Three electrons in a quartic double well, in one dimension

Three electrons (ħ = m = 1) move in the continuum on the whole line, in the potential v(x) = 0.25x⁴ − 2x². They have the softened Coulomb repulsion w(r) = 0.5/√(r² + 0.0625). E is the lowest doublet, and E′ the lowest quartet.

Bounds, including those on v, orbital energies and Onsager's cost, are rounded outwards (lower ones down, upper ones up). Gaps come from the printed numbers.

Cutting the line at ±5 with Neumann conditions can only lower E, and v ≥ 106.250 outside. With one, two or three electrons out there, their repulsion dropped and the rest bounded as below, the energy is at least −5.174 + 106.250 = 101.076, −2.662 + 2 × 106.250 = 209.838 or 3 × 106.250 = 318.750. So a lower bound for |x| < 5 holds on the whole line, up to 101.076.

Inside the cuts, orbitals 1 to 7 have energies of at least −2.662, −2.652, −0.511, −0.181, 1.169, 2.364, 3.835. Dropping w gives E ≥ −2 × 2.662 − 2.652 = −7.976.

Onsager: w is positive definite, so the three electrons with countercharges 0.9, 0.3 and 0.9 at −2, 0 and 2 have energy ≥ 0, self-terms included. In place of their repulsion, v gains 0.9w(|x + 2|) + 0.3w(|x|) + 0.9w(|x − 2|), at a cost of ½(3 + 0.9² + 0.3² + 0.9²)w(0) + 0.54w(2) + 0.81w(4) ≤ 4.946. The new levels inside the cuts give E ≥ −2 × 1.355 − 1.333 − 4.946 = −8.989, worse than dropping w.

A preliminary trial state gives E ≤ −6.63. Bazley's inequality w ≥ P[P(w + c)⁻¹P]⁻¹P − c holds for any projection P and shift c > 0. If P keeps the orbital products with energy under the cutoff −6.63 + 3c, all others stay at or above −6.63, and a finite matrix gives the bound. Projected singly, the pairs in the orbitals (1,1,2), even or odd under exchange, would trade means for harmonic means:
pair | number | ⟨w⟩ | 1/⟨1/(w + 0.2)⟩ − 0.2
(1,1) even | 1 | 0.617 | 0.316
(1,2) odd | 1.5 | 0.620 − 0.480 ≈ 0.140 | 0.138
(1,2) even | 0.5 | 0.620 + 0.480 ≈ 1.100 | 0.887
First order is about −7.976 + 0.617 + 1.5 × 0.140 + 0.5 × 1.100 ≈ −6.599. The cutoff −6.03 keeps two doublets and gives −6.812. The best trial state's main configurations in the first eight orbitals have these uncertified weights.
orbitals | energy | in that matrix's lowest state | in the best trial state
(1,1,2) | −2 × 2.662 − 2.652 = −7.976 | 1.0000 | 0.9899
(1,2,3) | −2.662 − 2.652 − 0.511 = −5.825 | left out | 0.0028
(1,2,5) | −2.662 − 2.652 + 1.169 = −4.145 | left out | 0.0017
(1,3,4) | −2.662 − 0.511 − 0.181 = −3.354 | left out | 0.0014
(2,3,3) | −2.652 − 2 × 0.511 = −3.674 | left out | 0.0008
(2,4,4) | −2.652 − 2 × 0.181 = −3.014 | left out | 0.0008
(1,2,7) | −2.662 − 2.652 + 3.835 = −1.479 | left out | 0.0007
all others | – | under 0.0005 | 0.0019

Rayleigh–Ritz with walls at ±5 gives upper bounds, and gaps are relative to w's effect, 1.34.
c | cutoff | Neumann states | lower | upper | gap | time
0.2 | −6.03 | 2 | −6.82 | −6.59 | 17% | 50 ms
0.3 | −5.73 | 6 | −6.79 | −6.60 | 14% | 60 ms
1 | −3.63 | 16 | −6.72 | −6.61 | 8.2% | 60 ms
2 | −0.63 | 44 | −6.667 | −6.632 | 2.6% | 60 ms
5 | 8.37 | 215 | −6.6453 | −6.6385 | 0.51% | 0.11 s
10 | 23.37 | 739 | −6.6412 | −6.6397 | 0.11% | 0.54 s
So −6.6412 ≤ E ≤ −6.6397. The trial state has ⟨Σw⟩ ≈ 1.29 and largest natural occupations 1.991, 0.999, 0.005, 0.004.

The same method encloses the other state.
state | bound without w (inside the cuts) | main orbitals and weight | lower | upper | minus E
lowest quartet | −5.825 | (1,2,3), over 99% | −5.022535 | −5.022501 | [1.617165, 1.618699]

Other repulsions give:
w | E | E′ − E
0.05/√(r² + 0.0625) | [−7.83737, −7.83733] | [2.09496, 2.09502]
0.125/√(r² + 0.0625) | [−7.63319, −7.63286] | [2.01171, 2.01208]
0.25/√(r² + 0.0625) | [−7.2974, −7.2962] | [1.87594, 1.87722]
0.75/√(r² + 0.0625) | [−6.0117, −6.0060] | [1.37553, 1.38163]